An exciton in a square quantum well

An electron and a hole with m_h/m_e = 1 lie between hard walls at z = 0 and 1. With p their relative momentum in the plane and r their distance, H = ½p² − 0.25∂²/∂z_e² − 0.25∂²/∂z_h² − 1/r, in effective atomic units. In the continuum, enclose E, the second level with L_z = 0 that is even about the midplane, measured from ½π².

Bounds are rounded outwards (lower ones down, upper ones up), with the costs Δ rounded down, and θ and the lowest K up. Percentages come from the printed bounds, and the one after “at most” is rounded up.

With ρ the distance in the plane, 1/r ≤ 1/ρ gives the two-dimensional level n = 3/2, E ≥ −2/9.

Subband n is sin(nπz). The next six pairs of electron and hole subbands of even parity, (2, 2), (1, 3), (3, 1), (3, 3), (2, 4) and (4, 2), cost 3, 4, 4, 8, 9 and 9 times ½π² more than the lowest, or at least Δ = 14.8, 19.7, 19.7, 39.4, 44.4 and 44.4. Hydrogen's ground state gives ⟨1/r⟩ ≤ √(2⟨K⟩) for the whole kinetic energy K. The ratio of that bound to K's excess over the threshold falls as K grows. So in the higher subbands it is greatest at their lowest K, about 19.8, where it's √39.6/14.8 ≤ θ = 0.43. So 0.57Δ is left after the attraction. Let V(ρ) be the elements of 1/r from the lowest subband, with V₁ the diagonal one. Keeping that subband alone, the planar well of depth V₁ bounds E from above. Completing a square with each higher subband's remaining cost gives the deeper well W = V₁ + ΣV²/(0.57Δ), which bounds it from below. The table shows three of the V. Its W sums five, unrounded, and charges the rest of the variance to the sixth Δ.
ρ | 1/ρ | V₁ | V to (2, 2) | V to (1, 3) | V to (3, 1) | variance of 1/r | W | 0.98/ρ + 0.007
0.04 | 25.0 | 8.02 | 3.2 | −1.7 | −1.7 | 41 | 10.7 | 24.5
0.07 | 14.3 | 6.40 | 2.2 | −1.2 | −1.2 | 14 | 7.50 | 14.0
0.1 | 10.0 | 5.41 | 1.6 | −0.87 | −0.87 | 6.7 | 5.96 | 9.81
0.3 | 3.33 | 2.73 | 0.39 | −0.22 | −0.22 | 0.28 | 2.76 | 3.27
0.5 | 2.00 | 1.82 | 0.14 | −0.082 | −0.082 | 0.036 | 1.82 | 1.97
0.9 | 1.11 | 1.07 | 0.035 | −0.020 | −0.020 | 0.0021 | 1.07 | 1.10
2 | 0.500 | 0.496 | 0.0038 | −0.0022 | −0.0022 | 2.5e-5 | 0.496 | 0.497
3 | 0.333 | 0.332 | 0.0012 | −6.9e-4 | −6.9e-4 | 2.4e-6 | 0.332 | 0.334
6 | 0.167 | 0.167 | 1.5e-4 | −8.7e-5 | −8.7e-5 | 3.8e-8 | 0.167 | 0.170
10 | 0.100 | 0.100 | 3.2e-5 | −1.9e-5 | −1.9e-5 | 1.8e-9 | 0.100 | 0.105
The last column is proved to exceed W, so E ≥ −0.007 − 0.98²/(2·1.5²) ≥ −0.221. The mean squared separation along z is 1·(1/6 − 1/π²) ≈ 0.0653, so far out V₁ ≈ 1/ρ − 0.0327/ρ³.

Fine staircases put V₁'s level between −0.17734 and −0.17692, so E ≤ −0.17692. All the V² add up to the variance of 1/r in the lowest subband, so W's sum can stop after a few terms, with the remainder charged to the next Δ:
terms | next Δ | lower | gap/binding | seconds
0 | 14.8 | −0.18533 | 4.8% | 0.7
1 | 19.7 | −0.18374 | 3.9% | 0.7
2 | 19.7 | −0.18374 | 3.9% | 0.7
3 | 39.4 | −0.18189 | 2.8% | 0.7
5 | 44.4 | −0.18173 | 2.7% | 0.7
So one subband misses at most 2.8% of the binding energy, which is taken at the upper bound. The staircases' own error is 8.7% of the last gap.

The one-subband state has ⟨ρ⟩ ≈ 4.35 and ⟨V₁⟩ ≈ 0.329, and ⟨V²⟩/Δ is 0.016/14.8 ≈ 0.0011 for (2, 2), 0.0045/19.7 ≈ 2.3e-4 for (1, 3), 0.0045/19.7 ≈ 2.3e-4 for (3, 1), 0.0069/39.4 ≈ 1.8e-4 for (3, 3) and 0.0017/44.4 ≈ 3.8e-5 for (2, 4) (uncertified).

Scaling the width, with each E measured from its own subband:
width | θ | lower | upper | gap/binding
0.3 | 0.13 | −0.201242 | −0.200677 | 0.28%
0.6 | 0.26 | −0.19014 | −0.18842 | 0.91%
0.8 | 0.35 | −0.18519 | −0.18220 | 1.6%
1 | 0.43 | −0.18173 | −0.17692 | 2.7%
1.2 | 0.52 | −0.18000 | −0.17232 | 4.5%